Moment hierarchy for a Kitaev–Γ-type model on a three-coordinated hexagonal net, K = (1, 1, 1), Γ = 0.5

Spins 1/2 with Pauli matrices σ = (X, Y, Z) sit on an infinite three-coordinated hexagonal net. Its 3D cell has twelve sites (A1 to A12), and A10(0,0,−1) is A10 shifted by (0,0,−1) cells. Each cell's 18 bonds form three symmetry classes:
class 1, K₁ = 1: x-bonds A1–A2, A4–A10(0,0,−1), A5–A8; y-bonds A3–A6, A7–A12, A9–A11 (making dimers)
class 2, K₂ = 1: z-bonds A1–A6(0,0,1), A2–A3, A4–A7, A5–A11(0,−1,0), A8–A9(0,−1,1), A10–A12 (making dimers)
class 3, K₃ = 1: x-bonds A3–A9, A6–A12(−1,0,−1), A7–A11(1,0,0); y-bonds A1–A5, A2–A4, A8–A10 (making dimers)
H = Σ K σᵞᵢσᵞⱼ + Γ Σ (σᵅᵢσᵝⱼ + σᵝᵢσᵅⱼ) counts each bond once, with Γ = 0.5. Here γ is the bond's own axis, and α and β are the other two. Bound the ground-state energy per site, e.

Bounds and proved ranges are rounded outwards (lower ends down, upper ends up). Gaps and percentages come from the printed numbers.

Let k₁, k₂, k₃ be the means of ⟨σᵞσᵞ⟩ over each class and g₁, g₂, g₃ those of ⟨σᵅσᵝ + σᵝσᵅ⟩ over each class. Then e = 0.5 k₁ + 0.5 k₂ + 0.5 k₃ + 0.25 g₁ + 0.25 g₂ + 0.25 g₃. A symmetry that permutes the bonds' axes permutes X, Y and Z with them, by a rotation that includes time reversal if the permutation is odd. One bond is diagonal in Bell states, with levels −1, −1, 0, 2. Term by term, e ≥ −(3/2) × 1 = −1.5000.

Any state bounds e from above. These repeat a unit along the given cell vectors, perhaps with commuting or disjoint gates on top, so that interval arithmetic can evaluate them on the infinite lattice.
optimized unit | repeated by | e ≤
twelve unentangled spins | (1,0,0) (0,1,0) (0,0,1) | −1 + 10⁻⁶
twelve spins with 18 commuting gates exp(−iθSᶻSᶻ), one a bond, in local axes | (1,0,0) (0,1,0) (0,0,1) | −1.0305
one 16-site and one 8-site cluster | (1,1,−1) (1,0,0) (0,1,1) | −1.0234
one 16-site and one 8-site cluster joined by five 4-site and one 3-site gate | (1,1,−1) (1,0,0) (0,1,1) | −1.0330

The matrix ⟨P†Q⟩ over any list of operators is positive semidefinite in every state. A ground state averaged over symmetries keeps its energy, so entries can be equated under translations and 12 point operations, and many vanish or coincide by spin symmetries and time reversal. Optimizing over the remaining entries, or moments, is a semidefinite program, whose dual certificate is verified in interval arithmetic. The list is centred on A1, with 1 included, and reach is the sum of an operator's sites' distances from the centre, in bonds. For example, with A1, A2, A6(0,0,1), A5 as sites 0 to 3, the matrix's real part includes
P \ Q | X₀ | X₁ | Y₂ | iZ₀Y₃ | iZ₀Z₁
X₀ | 1 | k₁ | ⟨X₀Y₂⟩ | k₃ | (1/2)g₁
X₁ | k₁ | 1 | ⟨X₁Y₂⟩ | 0 | (1/2)g₁
Y₂ | ⟨X₀Y₂⟩ | ⟨X₁Y₂⟩ | 1 | 0 | 0
iZ₀Y₃ | k₃ | 0 | 0 | 1 | ⟨Z₁Y₃⟩
iZ₀Z₁ | (1/2)g₁ | (1/2)g₁ | 0 | ⟨Z₁Y₃⟩ | 1

rung | operators added (how many) | moments | e ≥ | relative gap to −1.0330 | seconds
1 | X, Y, Z to reach 1 (12); H's own bond strings to reach 1 (9) | 16 | −1.1387 | 10% | <0.1
2 | X, Y, Z to reach 2 (30); H's own bond strings to reach 3 (27) | 240 | −1.1387 | 10% | <0.1
3 | other Pauli strings on bonds to reach 3 (54) | 466 | −1.0888 | 5.4% | 0.1
4 | products of spins two steps apart to reach 2 (81) | 1243 | −1.0710 | 3.7% | 0.9
5 | three-spin products to reach 3 (243) | 1243 | −1.0570 | 2.3% | 1
6 | H's own bond strings to reach 5 (63); other Pauli strings on bonds to reach 5 (126) | 3693 | −1.0544 | 2.1% | 17
Three-spin products live on connected triples.

Starting from rung 5's −1.0570, each group of operators is either dropped or extended by one shell, and the extensions' gains were used to choose rung 6:
operators | e ≥ if dropped | next reach (how many) | moments | e ≥ if extended
X, Y, Z | −1.0570 | 3 (66) | 2543 | −1.0566
H's own bond strings | −1.0570 | 5 (63) | 2295 | −1.0563
other Pauli strings on bonds | −1.0570 | 5 (126) | 2641 | −1.0544
products of spins two steps apart | −1.0574 | not run | – | –
three-spin products | −1.0710 | not run | – | –
Dropping three-spin products costs most, 0.014 or 58% of that rung's gap. Of the extensions that were run, that of other Pauli strings on bonds gains most, 0.0026 or 11% of that rung's gap. Adding other Pauli strings on bonds gained 0.0499 at first, but none of that is lost by dropping them now.

Rung 6 raises the −1.5000 found by hand to −1.0544, with a separate certificate that isn't printed. So −1.0544 ≤ e ≤ −1.0330, which is 0.0330 to 0.0544 below the unentangled state's −1. Diagonalizing 12 sites with periods (1,0,0) (0,1,0) (0,0,1) gives an uncertified −1.0354. Minimizing and maximizing a mean under rung 5 and e ≤ −1.0330 bounds it too.
symmetry-averaged mean | rung 6, uncertified | best trial state | proved range
k₁ | −0.452 | −0.410 | −0.701 to −0.174
k₂ | −0.452 | −0.410 | −0.638 to −0.237
k₃ | −0.452 | −0.410 | not run
g₁ | −0.503 | −0.557 | not run
g₂ | −0.503 | −0.557 | not run
g₃ | −0.503 | −0.557 | −0.796 to −0.196

At other values of Γ, rung 5 and a state with commuting gates, its repeating unit and angles chosen afresh for each row, give these bounds, beside some of the rung's uncertified means:
Γ | e ≥ | e ≤ | relative gap | g₁ | g₂ | g₃
−0.1 | −0.8352 | −0.7529 | 11% | 0.19 | 0.19 | 0.19
0.1 | −0.8352 | −0.7538 | 11% | −0.19 | −0.19 | −0.19
0.3 | −0.9241 | −0.8716 | 6.0% | −0.38 | −0.38 | −0.38
0.7 | −1.2187 | −1.2093 | 0.78% | −0.58 | −0.58 | −0.58
0.9 | −1.4019 | −1.4008 | 0.079% | −0.64 | −0.64 | −0.64
1.3 | −1.8167 | −1.8062 | 0.58% | −0.74 | −0.74 | −0.74